Anharmonic zero-point energy of CuF₂⁻

In dimensionless normal coordinates q ∈ ℝ⁴, without rotational and Coriolis terms, model CuF₂⁻ by H = Σωᵢ(pᵢ² + qᵢ²)/2 + V₃ + V₄ + 0.02Σqᵢ⁶, with pᵢ = −i∂ᵢ. In cm⁻¹, ω₁ = 585 (Cu–F stretch), ω₂ = 467 (Cu–F stretch), ω₃ = 170 (bend) and ω₄ = 170 (bend), and

V₃ = −75q₁²q₂ − 20q₂³ + 14(q₂q₃² + q₂q₄²),
V₄ = 1.8q₁⁴ + 8.5q₁²q₂² − 4.6(q₁²q₃² + q₁²q₄²) + 1.2q₂⁴ − 2.9(q₂²q₃² + q₂²q₄²) + 0.2(q₃⁴ + q₄⁴) + 0.4q₃²q₄².

These are the leading terms, rounded, of a fit to B3LYP/def2-TZVPPD gradients, and the sextic wall is added by hand. Bound the lowest eigenvalue E. All claims are about this model, not about experiment.

Bounds, including any figure marked "at least", are rounded outwards (lower ones down, upper ones up), and the threshold for t is rounded up. Widths and percentages come from the printed numbers.

The wall is needed. Without it, the potential along q = t(0, 1, 1, 0) is 318.5t² − 6t³ − 1.5t⁴, negative beyond t = 12.8, so a wave packet moved out there has arbitrarily low energy.

The harmonic ground state has energy 696, plus ¾(1.8 + 1.2 + 0.4) + ¼(8.5 − 9.2 − 5.8 + 0.4) = 1.025 from V₄ and 0.15 from the wall. So E ≤ 697.175. At second order, V₃'s mean slopes lower this by 53.5²/934 = 3.065, and its three-quantum states by 1.195 (0.859 from q₁²q₂). The result, 692.915, is no bound.

For polynomials Wᵢ(q), ‖(∂ᵢ + Wᵢ)ψ‖² ≥ 0 says that pᵢ² ≥ ∂ᵢWᵢ − Wᵢ². So E ≥ L if the potential plus Σωᵢ(∂ᵢWᵢ − Wᵢ²)/2 − L is a sum of squares. A semidefinite program finds W and Gram matrices of sizes 10, 6, 6, 2, 6, 2, 2 and 1, which are then made exact and checked. The slack is the distance from L to the best upper bound, 692.990, relative to the 4.19 by which the harmonic state lies above that.

terms in Wᵢ | coefficients | L | slack | time
linear | 5 | 418.5 | 6550% | 100 ms
linear, and qᵢ², qᵢ³ | 10 | 635.0 | 1380% | 100 ms
any quadratic (without qᵢ³) | 12 | 589.1 | 2480% | 200 ms
cubic in qᵢ and one other mode | 28 | 692.32 | 16% | 100 ms
any cubic | 28 | 692.32 | 16% | 100 ms

Ritz's method gives E ≤ 694.15 with up to 2 quanta (15 states), 692.995 with up to 4 quanta (70 states), 692.991 with up to 6 quanta (210 states) and 692.990 with up to 14 quanta (3060 states).

The last certificate's largest terms are

W₁ ≈ 0.998q₁ − 0.091q₁q₂ − 0.004q₁q₃² − 0.004q₁q₄² + 0.003q₁q₂²
W₂ ≈ 0.997q₂ − 0.086 − 0.046q₁² − 0.043q₂² + 0.016q₃²
W₃ ≈ 0.995q₃ + 0.038q₂q₃ − 0.012q₁²q₃ − 0.009q₂²q₃ + 0.001q₃³
W₄ ≈ 0.995q₄ + 0.038q₂q₄ − 0.012q₁²q₄ − 0.009q₂²q₄ + 0.001q₄³

To first order, −75q₁²q₂ calls for 2·(−75)/1637 = −0.092 as the coefficient of q₁q₂ in W₁; the optimum has −0.091. The dual program is a relaxation: it minimizes the energy over moments of q that obey just these inequalities. The next table gives the fall in L when one Wᵢ alone is kept linear, and uncertified moments for linear W / cubic W / the best Ritz state.

mode | loss | ⟨q⟩ | ⟨q²⟩ | ⟨q⁴⟩
1 (585) | 72 | 0 | 1.040 / 0.508 / 0.507 | 63.15 / 0.62 / 0.77
2 (467) | 29 | 0.035 / 0.115 / 0.114 | 0.613 / 0.521 / 0.519 | 21.63 / 0.69 / 0.82
3 (170) | 0.075 | 0 | 0.968 / 0.505 / 0.504 | 54.65 / 0.77 / 0.76
4 (170) | 0.075 | 0 | 0.968 / 0.505 / 0.504 | 54.65 / 0.77 / 0.76

Of the first row's slack, the second row (one-mode terms) removes 79%, and the fourth (those and pairs of modes) 99.76%. For this model of CuF₂⁻, 692.32 ≤ E ≤ 692.990, a width of 0.097% of E. The harmonic value 696 is too high by at least 3.0, and the second-order one is not excluded. With the wall raised from 0.02, the same methods give [692.81, 693.31] (width 0.50) at 0.06 and [693.61, 694.40] (width 0.79) at 0.2.

Gaps and ratios use the printed bounds unless stated. Intermediate decimals and uncertified values are each rounded from full precision, but the second-order result uses the printed terms. The final lower bound is the row 'any cubic', and needs its whole certificate, not just the terms printed.